Casimir inequalities for the spin-(½, 1) Heisenberg ladder with unequal legs

Each cell n ∈ ℤ has spins aₙ and bₙ of lengths ½ and 1 (ħ = 1), and

H = Σₙ [4 aₙ·aₙ₊₁ + 3 bₙ·bₙ₊₁ + 2 aₙ·bₙ].

Bound the ground-state energy per cell, e, in exact rationals by adding angular momenta.

Bounds and percentage ranges are rounded outwards (lower ends down, upper ends up). The gap and percentages come from the printed bounds.

Averaged over n, let x = ⟨aₙ·aₙ₊₁⟩, y = ⟨bₙ·bₙ₊₁⟩ and z = ⟨aₙ·bₙ⟩, so that e = 4x + 3y + 2z. A block here is two groups of spins, with one coupling inside each and one between them. The pairs in a group of total length A add up to [A(A + 1) − Σs(s + 1)]/2, and groups of lengths A ≥ B have a scalar product in [−B(A + 1), AB]. A block's lowest level is a linear inequality on the means, and a linear program combines these.

Single bonds give x ≥ −3/4, y ≥ −2 and z ≥ −1, so e ≥ −3 − 6 − 2 = −11.

Blocks of three spins:
- a₂·(a₁ + a₃) ≥ −½×(1 + 1), so x ≥ −1/2 (the last optimum had −3/4).
- a₁·(b₁ + a₂) ≥ −½×(3/2 + 1), so x + z ≥ −5/4 (was −7/4).
- b₂·(b₁ + b₃) ≥ −1×(2 + 1), so y ≥ −3/2 (was −2).
Then e = 2x + 2(x + z) + 3y ≥ −1 − 5/2 − 9/2 = −8. An optimal point is x = −1/2, y = −3/2, z = −3/4.

Blocks of four spins:
- a₂·(a₁ + b₂ + a₃) ≥ −½×(2 + 1), so 2x + z ≥ −3/2 (was −7/4).
- b₂·(b₁ + a₂ + b₃) ≥ −1×(5/2 + 1), so 2y + z ≥ −7/2 (was −15/4).
Then e = 3x + (1/2)(2x + z) + (3/2)(2y + z) ≥ −3/2 − 3/4 − 21/4 = −15/2 = −7.5. An optimal point is x = −1/2, y = −3/2, z = −1/2. Such blocks of five or six gain nothing in x, y and z alone.

All two-group blocks of up to six among seven consecutive spins (ordered a₁, b₁, a₂, …), with 10 unknowns, stay at −15/2.

From above, take products of blocks in which two groups at full length are coupled to their least total spin. The projection theorem gives the moments, and a bond between blocks has their product. Periods of 1, 2, 3 and 4 cells were searched.
- Single spins, repeated every two cells: point a₁, b₂ up and b₁, a₂ down. Then x = −1/4, y = −1 and z = −1/2, so e ≤ −5.
- Pairs: nothing lower was found.
- Up to five spins, repeated every four cells: couple a₁ + b₂ + a₃ (spin 2) with a₂ to total spin 3/2, pointing up, so that, for example, ⟨a₂·b₂⟩ = −3/4, ⟨a₁·a₂⟩ = −3/8, ⟨bᶻ₂⟩ = 9/10, ⟨aᶻ₁⟩ = 9/20 and ⟨aᶻ₂⟩ = −3/10; couple b₃ + a₄ + b₅ (spin 5/2) with b₄ to total spin 3/2, pointing down, so that, for example, ⟨a₄·b₄⟩ = −7/10, ⟨b₃·b₄⟩ = −7/5, ⟨aᶻ₄⟩ = −21/50, ⟨bᶻ₃⟩ = −21/25 and ⟨bᶻ₄⟩ = 3/5. Then x = (−2×3/8 − 2×189/1000)/4 = −141/500, y = (−2×189/250 − 2×7/5)/4 = −539/500 and z = (−2×189/500 − 3/4 − 7/10)/4 = −1103/2000, so e ≤ −1093/200 = −5.465.

Numerically, weighted clusters of 10 spins certify e ≥ −6.879 (0.7 s for the best cluster tried), and a matrix-product state of bond dimension 32 certifies e ≤ −6.693 (0.8 s). The gap between the rational bounds −15/2 and −1093/200 is 2.04, about 30% of |e| ≈ 6.693. By the numerical bounds, the rational lower bound's own error is 30 to 40% of that gap.

The matrix-product state has x = −0.393, y = −1.332 and z = −0.563 (uncertified). Its excess over −15/2 is the sum of each inequality's slack times its multiplier:

inequality | slack | multiplier | product
x ≥ −1/2 | 0.107 | 3 | 0.321
2x + z ≥ −3/2 | 0.151 | 1/2 | 0.076
2y + z ≥ −7/2 | 0.273 | 3/2 | 0.410

These products, from the rounded means, add up to 0.807.

With coupling J on the z bonds, e = 4x + 3y + Jz. The inequalities above give:

J | optimal x, y, z | e ≥
0 to 7/2 | −1/2, −3/2, −1/2 | −13/2 − (1/2)J
7/2 to 16 | −1/4, −5/4, −1 | −19/4 − J